Confining the equilibrium size of ¹Σg⁺ in two electrons on four charges 1/3 (line with spacings R, 3R/2 and R)

Two electrons move in the continuum around fixed point charges: X(1), X(2), X(3) and X(4) lie on a line in that order, with spacings R, 3R/2 and R. In atomic units Ĥ = h₁ + h₂ + 1/r₁₂ + C/R, with h = −∇²/2 − (1/3)/r_X(1) − (1/3)/r_X(2) − (1/3)/r_X(3) − (1/3)/r_X(4). Here C/R is the centres' exact repulsion, so C is 2·(1/9)/1 + (1/9)/1.5 + 2·(1/9)/2.5 + (1/9)/3.5 ≈ 0.417. The point group is D∞h, of whose rotations about the z axis only multiples of 45° are used to sort the states. E(R) is the lowest level in ¹Σg⁺ (totally symmetric). Where is its minimum, with the shape held fixed?

Bounds are rounded outwards (lower ones down, upper ones up), C is rounded down in the bound for small R, and each chord's constant term comes from its rounded slope. Gaps and percentages come from the printed numbers, and the gaps are rounded up.

At each size, h is replaced by certified lower bounds on its levels, and 1/r₁₂ by the smaller (Q r₁₂ Q)⁻¹ on a set Q of orbital pairs. That is Bazley's lower bound on E, and it also gives a ρ below the next level. A normalized ψ of K correlated Gaussians gives the upper bound λ, with residual r = (Ĥ − λ)ψ. For a shift c that makes Ĥ + c positive, (Ĥ − E)(Ĥ − ρ)/(Ĥ + c) ≥ 0. This weighted form of Temple's inequality puts E within the gap μ(ρ + c)/(ρ − λ) of λ, for a certified μ ≥ ⟨r|(Ĥ + c)⁻¹|r⟩, rounded up far enough to cover the rounding of λ. An uncertified scan with a small basis locates the well and guides the choice of sizes. At R = 1.69, where ρ = −0.189 and c = 0.914:

K | λ | weighted gap
8 | −0.2573 | 0.00344·0.725/0.0683 ≤ 0.0366
16 | −0.25855 | 0.000659·0.725/0.06955 ≤ 0.00687
32 | −0.25875 | 0.000104·0.725/0.06975 ≤ 0.00109
64 | −0.258794 | 9.98×10⁻⁶·0.725/0.069794 ≤ 0.000104
128 | −0.25879746 | 9.60×10⁻⁷·0.725/0.06979746 ≤ 0.00000998
256 | −0.25879775 | 1.16×10⁻⁷·0.725/0.06979775 ≤ 0.00000121

The well's lowest upper bound is U = −0.25879775, at R = 1.69. Other sizes, each with its own c, can do with fewer Gaussians where they lie well above that:

R | Bazley | ρ | K | λ | weighted gap | best lower bound L | seconds
0.7 | −0.1559 | −0.046 | 8 | −0.1471 | 0.00284·1.369/0.1011 ≤ 0.0385 | −0.1559 | 16
1.25 | −0.2557 | −0.171 | 32 | −0.250147 | 8.39×10⁻⁵·0.876/0.079147 ≤ 0.000929 | −0.251076 | 15
1.52 | −0.2616 | −0.186 | 64 | −0.257865 | 9.70×10⁻⁶·0.76/0.071865 ≤ 0.000103 | −0.257968 | 21
1.63 | −0.2620 | −0.189 | 128 | −0.2586905 | 1.05×10⁻⁶·0.736/0.0696905 ≤ 0.0000111 | −0.2587016 | 30
1.67 | −0.2620 | −0.190 | 256 | −0.25878485 | 1.06×10⁻⁷·0.721/0.06878485 ≤ 0.00000112 | −0.25878597 | 80
1.683 | −0.2619 | −0.189 | 256 | −0.258795683 | 9.63×10⁻⁸·0.724/0.069795683 ≤ 0.000000999 | −0.258796682 | 74
1.69 | −0.2619 | −0.189 | 256 | −0.25879775 | 1.16×10⁻⁷·0.725/0.06979775 ≤ 0.00000121 | −0.25879896 | 84
1.702 | −0.2619 | −0.190 | 256 | −0.25879540 | 1.14×10⁻⁷·0.726/0.06879540 ≤ 0.00000121 | −0.25879661 | 86
1.715 | −0.2618 | −0.189 | 256 | −0.258784723 | 9.23×10⁻⁸·0.708/0.069784723 ≤ 0.000000937 | −0.258785660 | 81
1.755 | −0.2615 | −0.190 | 128 | −0.25870201 | 7.98×10⁻⁷·0.713/0.06870201 ≤ 0.00000829 | −0.25871030 | 30
1.87 | −0.2605 | −0.192 | 128 | −0.25811491 | 8.01×10⁻⁷·0.666/0.06611491 ≤ 0.00000807 | −0.25812298 | 26
2.2 | −0.2562 | −0.191 | 64 | −0.254655 | 1.06×10⁻⁵·0.62/0.063655 ≤ 0.000104 | −0.254759 | 27
3.2 | −0.2406 | −0.178 | 8 | −0.2389 | 0.00216·0.492/0.0609 ≤ 0.0175 | −0.2406 | 17
7 | −0.1916 | −0.151 | 8 | −0.1904 | 0.00176·0.34/0.0394 ≤ 0.0152 | −0.1916 | 18
15 | −0.1444 | −0.139 | 8 | −0.1427 | 0.00199·0.344/0.0037 ≤ 0.1851 | −0.1444 | 21

Scaling lengths by R turns R²Ĥ into a kinetic energy plus R times a fixed potential, so R²E is concave and lies above its chords. Between sizes a and b, R²(E − U) is therefore at least its own chord less |U|(R − a)(b − R). Give each size with L > U the reach w = R√((L − U)/|U|), rounded down. By Cauchy–Schwarz, E stays above U between two sizes whose reaches add up to more than the step between them:

R | L − U | w | w + next w, against the step
0.7 | 0.10289775 | 0.441 | 0.656 > 0.55
1.25 | 0.00772175 | 0.215 | 0.301 > 0.27
1.52 | 0.00082975 | 0.086 | 0.1174 > 0.11
1.63 | 0.00009615 | 0.0314 | 0.0426 > 0.04
1.67 | 0.00001178 | 0.0112 | 0.01461 > 0.013
1.683 | 0.000001068 | 0.00341 | —
1.69 | −0.00000121 | no reach | —
1.702 | 0.00000114 | 0.00357 | 0.01527 > 0.013
1.715 | 0.000012090 | 0.0117 | 0.0439 > 0.04
1.755 | 0.00008745 | 0.0322 | 0.1276 > 0.115
1.87 | 0.00067477 | 0.0954 | 0.3694 > 0.33
2.2 | 0.00403875 | 0.274 | 1.122 > 1
3.2 | 0.01819775 | 0.848 | 4.408 > 3.8
7 | 0.06719775 | 3.56 | 13.53 > 8
15 | 0.11439775 | 9.97 | —

For small R, uniting the centres and dropping the electrons' repulsion (1s², charge 4/3) gives E ≥ −16/9 + 0.4169/R, which is at least 0.30 up to R = 0.2. Its reach there is 0.293, and 0.734 > 0.5 joins it to R = 0.7. For large R, the lowest level of h is above −0.1023 at R = 15 and never falls on stretching (Lieb and Simon), so from there on E ≥ −0.2046 > U. Over all R, then, E is lowest between R = 1.683 and 1.702 (±0.56%). The chords there, rounded down to R²E ≥ 0.73765192 − 0.87385067R and 0.74344544 − 0.87727879R, keep E above −0.2587993 and −0.2588012, so that minimum is in [−0.2588012, −0.25879775]. The minimum is between 0.14768663 and 0.1476901 below separated centres with one 1s electron on a charge 1/3 and one 1s electron on another charge 1/3 (−1/18 − 1/18 = −1/9), a depth known to ±0.0012%. Other ways of breaking up, or of changing shape, may lie lower. Bazley's bounds alone first exceed U at R = 1.25 and 2.2, going outwards.